Barta bounds for the 1sσ level of OLi¹⁰⁺ at R = 0.2

An electron in ℝ³ has H = −½Δ − 8/r_A − 3/r_B in atomic units, with A and B fixed 0.2 apart. With ξ = (r_A+r_B)/0.2 and η = (r_B−r_A)/0.2, 1sσ is f(ξ)g(η), where f has no node and g has no node. We enclose its energy E without any integral.

Bounds are rounded outwards (lower ones down, upper ones up). Gaps come from the printed bounds.

The atomic ψ = exp(−8r_A) has Hψ/ψ = −32 − 3/r_B, which has no floor. With both cusps, exp(−8r_A − 3r_B) has Hψ/ψ = −73/2 − 24cos θ, where AB subtends θ at the electron, so −121/2 ≤ E ≤ −25/2.

For E = −50p², 2r_Ar_B(H−E) acts on fg as the sum of
X = −(ξ²−1)∂² − 2ξ∂ + p²(ξ²−1) − 2.2ξ and Y = −(1−η²)∂² + 2η∂ + p²(1−η²) − η.
X's lowest eigenvalue α and Y's lowest β grow with p and cancel at 1sσ, so α + β ≥ 0 at some p proves E ≥ −50p². By Barta's inequality they lie within the ranges of Xf/f and Yg/g for positive trial functions.

From below, take p = 0.9655, t = (ξ−1)/(ξ+1) in [0,1), and f = (ξ+1)^(0.14) e^(−0.9655ξ)h(t). Then Xf/f has the term (1.931×1.14 − 2.2)ξ ≥ 0.00134, and the rest is −0.4103 − 0.0196t − [t(1−t)²h″ + (1 − 5.582t + 0.72t²)h′]/h. Put h = exp(∫v dt) with v = 0.004. That makes the rest
−0.4143 + 0.0027t − 0.0028t² − (2×10⁻⁵)t³,
whose turning and end values are −0.4143 at t = 0, −0.4137 at 0.47 and −0.4145 at 1. Adding the ξ term's 0.00134, α ≥ −0.414.
Put g = exp(∫v dη) with v = 0.554 + 0.208η − 0.054η². Then Yg/g = 0.9322 − η − 0.9322η² − (1−η²)(0.5149 + 0.1225η − 0.0166η² − 0.0225η³ + 0.0029η⁴) + 2η(0.554 + 0.208η − 0.054η²)
= 0.4173 − 0.0145η + 0.0153η² + 0.0369η³ − 0.0195η⁴ − 0.0225η⁵ + 0.0029η⁶,
whose turning and end values are 0.4160 at η = −1, 0.4232 at −0.50, 0.4151 at 0.27, 0.4198 at 0.81 and 0.4160 at 1. So β ≥ 0.415, α + β ≥ 0.001, and E ≥ −50(0.9655)² ≥ −46.61. Here and below, coefficients are shown rounded, but each step and value uses the exact ones.

From above, take p = 0.963, and f = (ξ+1)^(0.142) e^(−0.963ξ)h(t). Then Xf/f has the term (1.926×1.142 − 2.2)ξ ≤ −0.000508, and the rest is −0.4155 − 0.0202t − [t(1−t)²h″ + (1 − 5.568t + 0.716t²)h′]/h. Put h = exp(∫v dt) with v = 0.004. That makes the rest
−0.4195 + 0.0021t − 0.0028t² − (2×10⁻⁵)t³,
whose turning and end values are −0.4195 at t = 0, −0.4191 at 0.37 and −0.4202 at 1. Adding the ξ term's −0.000508, α ≤ −0.419.
Put g = exp(∫v dη) with v = 0.555 + 0.204η − 0.054η². Then Yg/g = 0.9274 − η − 0.9274η² − (1−η²)(0.5120 + 0.1184η − 0.0183η² − 0.0220η³ + 0.0029η⁴) + 2η(0.555 + 0.204η − 0.054η²)
= 0.4153 − 0.0084η + 0.0110η² + 0.0325η³ − 0.0212η⁴ − 0.0220η⁵ + 0.0029η⁶,
whose turning and end values are 0.4060 at η = −1, 0.4181 at −0.39, 0.4143 at 0.22, 0.4175 at 0.72 and 0.4100 at 1. So β ≤ 0.419, α + β ≤ 0, and E ≤ −50(0.963)² ≤ −46.36.

At p = 0.9655, α's floor −0.414 becomes −0.429 without the coefficient 0.004. At p = 0.9655, β's floor 0.415 becomes −0.70 without the coefficient 0.554, 0.00 without the coefficient 0.208 and 0.30 without the coefficient −0.054. Without (ξ+1)^(0.14), Xf/f would fall like −0.269ξ and give no bound.

Tuning p and the polynomials in the two exponents, of the listed degrees in t and η, gives these bounds on E. It starts from a fit to the finite-difference results below. The slack is how far the floors lie under α and β at the true p.
degrees | lower | upper | gap/(−E) | slack under α, β | time
0, 0 | −113 | −30 | 179% | 0.02, 1 | 4 ms
0, 1 | −60.6 | −44.0 | 36% | 0.02, 0.4 | 30 ms
1, 2 | −47.6 | −45.7 | 4.1% | 0.0004, 0.05 | 80 ms
1, 3 | −46.55 | −46.41 | 0.30% | 0.0004, 0.003 | 60 ms
2, 4 | −46.482 | −46.453 | 0.062% | 1×10⁻⁵, 0.0006 | 70 ms
3, 6 | −46.46907 | −46.46863 | 0.00095% | <10⁻⁶, 1×10⁻⁵ | 90 ms
4, 8 | −46.468846 | −46.468811 | 7.5×10⁻⁵% | <10⁻⁶, <10⁻⁶ | 0.1 s

Finite differences, uncertified, give E ≈ −46.4688 and α = −β ≈ −0.4167. At degree 3, the best Yg/g touches its floor at −1.00 (weight 0.08), 0.28 (weight 0.65) and 1.00 (weight 0.27), the weights being the Lagrange multipliers of the search for the highest floor. As a distribution these have ⟨η⟩ = 0.37 and ⟨η²⟩ = 0.40, against the true 0.35 and 0.40.